Quantum Max Cut on a graph with 7 vertices and 17 edges

On 7 qubits, hᵢⱼ = (1 − SWAPᵢⱼ)/2 projects on a singlet. Bound the top eigenvalue λ of Σ hᵢⱼ over the 17 edges 1–2, 1–3, 1–5, 1–7, 2–3, 2–5, 2–7, 3–4, 3–5, 3–6, 3–7, 4–5, 4–6, 4–7, 5–6, 5–7, 6–7.

Bounds are rounded outwards (lower ones down, upper ones up). Percentages come from the printed bounds, and the share of λ that the matching achieves is rounded down.

Any state's score bounds λ from below. A maximum cut, {1,2,4,6} | {3,5,7}, misses 1–2, 3–5, 3–7, 4–6, 5–7, and scores 12/2 as a product state. Singlets on the matching 1–7, 3–6, 4–5 leave 1/4 on the other edges, and score 3 + 14/4 = 6.5.

From above, a star of d edges has Σh ≤ (d+1)/2, so the positive parts of 2⟨h⟩ − 1 form a fractional matching. Its dual, yᵢ + yⱼ ≥ 1 with y = 1/2 on every vertex, gives λ ≤ (17 + 3.5)/2 = 10.25.

Squares of Hermitian operators are nonnegative, and expand by h² = h and {hᵢⱼ, hᵢₖ} = (hᵢⱼ + hᵢₖ − hⱼₖ)/2. Images are under the 48 symmetries generated by (5 7), (4 6), (3 5), (1 2) and (1 4)(2 6).
  (9 − 6h₁₂ − 4(h₁₃ + h₁₅ + h₁₇))² = 81 − 36h₁₂ − 28(h₁₃ + h₁₅ + h₁₇) − 12(h₂₃ + h₂₅ + h₂₇) − 8(h₃₅ + h₃₇ + h₅₇), weight 2, 4 images
  (7 − 3(h₁₃ + h₂₃ + h₃₄ + h₃₅ + h₃₆ + h₃₇))² ≤ 49 − 10.5(h₁₃ + h₂₃ + h₃₄ + h₃₅ + h₃₆ + h₃₇) − 4.5(h₁₂ + h₁₅ + h₁₇ + h₂₅ + h₂₇ + h₄₅ + h₄₆ + h₄₇ + h₅₆ + h₅₇ + h₆₇) (non-edges dropped), weight 10, 3 images
The weighted sum is ≥ 0, with constant 4×2×81 + 3×10×49 = 2118. Dropping non-edges, each coefficient of −h should reach 275:
  1–2, 4–6: 2×2×36 + 3×10×4.5 = 279
  12 edges like 1–3: 2×28 + 2×12 + 10×10.5 + 2×10×4.5 = 275
  3–5, 3–7, 5–7: 4×2×8 + 2×10×10.5 + 10×4.5 = 319
So λ ≤ 2118/275 < 7.7019.

Diagonalization certifies 7.49999 ≤ λ ≤ 7.50001. Measured from the lower end, the stars are 37% off and these squares 2.7%. At level k of a hierarchy, a semidefinite program finds the best sum of squares of degree-k polynomials in Paulis or swaps:
  Pauli level 1 (4 moments): λ ≤ 9.5001, 27% off
  swap level 1 (13 moments): λ ≤ 7.5021, 0.028% off
  Pauli level 2 (13 moments): λ ≤ 7.50045, 0.0061% off
  swap level 2 (20 moments, 0.1 s): λ ≤ 7.50001, <0.001% off

Total spin 7/2 scores 0. For each lower total spin S, the top eigenvalue, and its bound from swap level 1 with ⟨hS²⟩ = S(S+1)⟨h⟩ imposed:
  S = 5/2, irrep [6,1], dimension 7 − 1 = 6: 3.5; bound 3.501
  S = 3/2, irrep [5,2], dimension 21 − 7 = 14: 6; bound 6.001
  S = 1/2, irrep [4,3], dimension 35 − 21 = 14: 7.5; bound 7.501
Only S = 1/2 has a bound reaching λ.

By the printed squares alone, the matching achieves 6.5/7.7019 ≥ 84.3% of λ.